Is there a complete gap above band 1 of an oblique lattice with plane group p1?

An atom in the infinite continuum has H = −∇² + V with

V = cos x + 0.6 cos y + 0.5 sin(x − y).

The coordinates are the phases bᵢ·r of the cell's reciprocal basis, so ∇² = ∂x² + 0.5∂x∂y + 1.5∂y², with energies in units of ħ²b₁²/2m. Reciprocal vectors G = (h, j) have integer entries, and |G|² = h² + 0.5hj + 1.5j². Bound Δ = min E₂(k) − max E₁(k), over the whole Brillouin zone of the primitive cell. Γ is the point k = 0.

Bounds are rounded outwards (lower ones down, upper ones up), and squared distances are rounded up. Percentages and bounds on Δ come from the printed numbers, unless marked “before rounding” or “by slope”.

Term by term V ≥ −(1×1 + 0.6×1 + 0.5×1) = −2.1, and subdividing the cell proves V ≥ v = −1.85. Treated as separate oscillators (uncertified), the wells give Δ ≈ 1.4.

well at (in units of π) | per primitive cell | V | curvatures κ | quanta √(2κ) | lowest level
(0.90, 1.18) | 1 | −1.84 | 1.04, 1.44 | 1.44, 1.70 | −0.27

Symmetry and time reversal leave 1/2 of the zone, a polygon with corners (3/23, −12/23), (−3/23, 12/23), (14/23, −10/23), (9/23, 10/23) and (9/23, −13/23), where |k|² ≤ 12/23. Plane waves up to a cutoff give upper bounds. On the rest H(k) ≥ d(G) = (|G| − |k|max)² − 1.85. If every d exceeds 0.8, subtracting Σ V|G⟩⟨G|V/(d − 0.8) over them (Schur) gives a lower matrix, whose levels below 0.8 are lower bounds at every k. Where a coarse search puts the edges, the two matrices give:

G² up to | waves | least d | E₁ at (1/2, −1/2) | E₂ at (0, 1/2)
4.5 | 13 | (√6 − 0.722)² − 1.85 ≈ 1.1 | [−0.670, −0.391] | [0.106, 0.279]
9 | 27 | (√12 − 0.722)² − 1.85 ≈ 5.7 | [−0.41761, −0.41679] | [0.25215, 0.25257]
18 | 51 | (√19.5 − 0.722)² − 1.85 ≈ 11.8 | [−0.417293, −0.417292] | [0.252307, 0.252308]

With 51 waves, the symmetry points and corners show that Δ ≤ 0.253 + 0.418 = 0.671:

k | levels for V = 0 | E₁ | E₂
Γ | 0, 1 (×2) | [−0.560, −0.559] | [0.703, 0.704]
(1/2, 0) | 1/4 (×2) | [−0.533, −0.532] | [0.418, 0.419]
(0, 1/2) | 3/8 (×2) | [−0.434, −0.433] | [0.252, 0.253]
(1/2, −1/2) | 1/2 (×2) | [−0.418, −0.417] | [0.286, 0.287]
(3/23, −12/23) | 9/23 (×2) | [−0.432, −0.431] | [0.257, 0.258]
(14/23, −10/23) | 12/23 (×3) | [−0.425, −0.424] | [0.292, 0.293]

In between, use that H(k) − |k|² is affine in k. Cut the domain into six cells and freeze the lowest state of each centre. Its energy is at least E₁ and convex in k, so the corners prove E₁ ≤ −0.245:

corners | top Ritz value there
(0, 0), (−3/23, 12/23), (9/23, 10/23) | −0.430, −0.320, −0.283
(3/23, −12/23), (0, 0), (6/23, −1/23) | −0.256, −0.531, −0.507
(3/23, −12/23), (14/23, −10/23), (6/23, −1/23) | −0.292, −0.328, −0.451
(3/23, −12/23), (14/23, −10/23), (9/23, −13/23) | −0.365, −0.341, −0.414
(6/23, −1/23), (0, 0), (9/23, 10/23) | −0.527, −0.494, −0.246
(6/23, −1/23), (14/23, −10/23), (9/23, 10/23) | −0.511, −0.258, −0.245

For E₂, cut the domain afresh, and in each cell add to the lower matrix a large multiple of the projector on the centre's lowest state. That has rank one, so the least eigenvalue μ is still at most E₂. For any point c, μ − |k − c|² is concave in k, so its least value at the corners bounds the whole cell. With rounded entries this gives E₂ ≥ −0.114:

corners | μ there | c | squared distance to c | least difference
(0, 0), (−3/23, 12/23), (9/23, 10/23) | 0.660, 0.180, 0.252 | (0.06, 0.49) | 0.379, 0.035, 0.106 | 0.145
(3/23, −12/23), (0, 0), (6/23, −1/23) | 0.100, 0.700, 0.508 | (3/23, −12/23) | 0, 0.392, 0.392 | 0.100
(3/23, −12/23), (14/23, −10/23), (6/23, −1/23) | 0.169, 0.262, 0.525 | (0.28, −0.49) | 0.027, 0.122, 0.296 | 0.140
(3/23, −12/23), (14/23, −10/23), (9/23, −13/23) | 0.254, 0.280, 0.283 | (0.35, −0.48) | 0.056, 0.076, 0.011 | 0.198
(6/23, −1/23), (0, 0), (9/23, 10/23) | 0.528, 0.652, 0.184 | (0.38, 0.41) | 0.350, 0.475, 0.002 | 0.177
(6/23, −1/23), (14/23, −10/23), (9/23, 10/23) | 0.498, 0.166, 0.158 | (0.5, 0) | 0.066, 0.272, 0.272 | −0.114

Conversely, E₁ ≥ −0.417293 at (1/2, −1/2) and E₂ ≤ 0.252308 at (0, 1/2), so Δ ≤ 0.669601. The slack is the distance to that, as a share of its size. Now bisect the worst cell repeatedly, each half keeping its parent's bound if that is better. Here the corner values and distances aren't rounded. For comparison, the last column uses only that √(E + 1.85) has slope at most 1 in k, with at least as many cells.

cells | max E₁ ≤ | min E₂ ≥ | Δ ≥ | slack | time | Δ ≥, by slope
3 + 3 | −0.045 | −0.346 | −0.301 | 145% | 15 ms | −3.315
6 + 6 | −0.245 | −0.110 | 0.135 | 80% | 38 ms | −1.932
24 + 24 | −0.361 | 0.219 | 0.580 | 13% | 0.2 s | −0.392
100 + 100 | −0.41657 | 0.25228 | 0.66885 | 0.11% | 0.8 s | 0.266
400 + 100 | −0.417292 | 0.252283 | 0.669575 | 0.0039% | 1.6 s | 0.527

So 0.669575 ≤ Δ ≤ 0.669601, and the gap is complete. Before rounding, the cutoff's uncertainty in the two levels behind the upper bound makes up 4.3% of this interval. Discarding the cells whose bounds rule them out puts the maximum within 0.008 of (1/2, −1/2) and the minimum within 0.032 of (0, 1/2), up to symmetry, so the gap is indirect. The oscillator estimate is about 2.1 times the gap.

The same proof at other depths gives:

V scaled by | max E₁ | min E₂ | Δ
0.25 | [0.351, 0.353] | [0.354, 0.355] | [0.001, 0.004]
0.5 | [0.121, 0.123] | [0.391, 0.392] | [0.268, 0.271]
0.75 | [−0.139, −0.136] | [0.334, 0.335] | [0.470, 0.474]
1 | [−0.417293, −0.417292] | [0.252283, 0.252308] | [0.669575, 0.669601]